A renormalized lower bound for the spin-1 XY chain with single-ion anisotropy and biquadratic exchange

Each site n ∈ ℤ has a spin Sₙ of length 1 (ħ = 1), and

H = Σₙ [−SˣₙSˣₙ₊₁ − 0.5 SʸₙSʸₙ₊₁ + (Sᶻₙ)² − 0.25 (Sₙ·Sₙ₊₁)²].

Bound the ground-state energy per site, e, by consistent marginals that a matrix-product tensor compresses.

Bounds are rounded outwards (lower ones down, upper ones up). Gaps come from the printed numbers.

Take the matrix-product state with A(+) = [[−15, −7], [7, 0]], A(0) = [[30, 0], [0, 7]] and A(−) = [[−15, 7], [−7, 0]]. On the entries 11, 12, 22 of a symmetric M, its transfer map M → ΣAMAᵀ is [[1350, 0, 98], [0, 112, 0], [98, 0, 49]], with leading eigenvalue 1357.34. Contracting with the fixed point [[0.930, 0], [0, 0.070]] (shown rounded) on both sides gives ⟨SˣₙSˣₙ₊₁⟩ = 0.87440, ⟨SʸₙSʸₙ₊₁⟩ = 0.09857, ⟨(Sᶻₙ)²⟩ = 0.34044 and ⟨(Sₙ·Sₙ₊₁)²⟩ = 1.06688, so e ≤ −0.8499. Bond dimension χ = 16 gives e ≤ −0.853552. The best product state found has −0.833333, which puts the correlation energy at about 0.020219. Gaps to −0.853552, in brackets below, are fractions of that.

Minimizing the energy over density matrices of a window whose left and right marginals agree gives e ≥ −0.980 on 2 sites (625%), −0.889 on 3 (175%), −0.867 on 4 (67%) and −0.8597 on 5 (30%), the last in 2 s.

Beyond four sites, keep only ω = (1⊗W⊗1)ρ(1⊗W⊗1)ᵀ, of side 9χ², where W sends the inner spins to the product of their matrices: ++ → [[176, 105], [−105, −49]], +0 → [[−450, −49], [210, 0]], +− → [[274, −105], [−105, 49]], 0+ → [[−450, −210], [49, 0]], 00 → [[900, 0], [0, 49]], 0− → [[−450, 210], [−49, 0]], −+ → [[274, 105], [105, 49]], −0 → [[−450, 49], [−210, 0]], −− → [[176, −105], [105, −49]], and so on. If R and L multiply in one more spin's matrix on the right and on the left, the next length's ω′ ⪰ 0 has tr_right ω′ = (1⊗R)ω(1⊗R)ᵀ and tr_left ω′ = (L⊗1)ω(L⊗1)ᵀ. The state is also averaged over the rotation by π about z and the rotation by π about x, which the four-site ρ must respect. The true state meets all these conditions whatever the tensor, so each entry below is a lower bound on e. A column ends when it stalls, closes the gap or grows costly.

sites | side of ρ | the tensor above | a χ = 3 tensor with energy −0.853540
6 | 729 | −0.8593 (28%), 0.2 s | −0.8567 (16%), 2 s
8 | 6561 | −0.8593 (28%), 0.3 s | −0.85447 (4.5%), 4 s
12 | 3¹² | not run | −0.85368 (0.63%), 8 s
16 | 3¹⁶ | not run | −0.853593 (0.20%), 18 s
24 | 3²⁴ | not run | −0.853581 (0.14%), 29 s

Compression leaves a gap of 0.000029 at best in this table, 212 times smaller than the 0.006148 of five full sites. A random χ = 2 tensor gives −0.8578 (21%) on 12 sites. Altogether −0.853581 ≤ e ≤ −0.853552. The lower bound comes from the table's entry for 24 sites and χ = 3, and the upper from the state with χ = 16, by separate certificates that are not printed.

uncertified mean | optimum on 24 sites, χ = 3 | a trial state of large χ
SˣₙSˣₙ₊₁ | 0.8611 | 0.8614
SʸₙSʸₙ₊₁ | 0.0992 | 0.0990
(Sᶻₙ)² | 0.3266 | 0.3268
(Sₙ·Sₙ₊₁)² | 1.0778 | 1.0776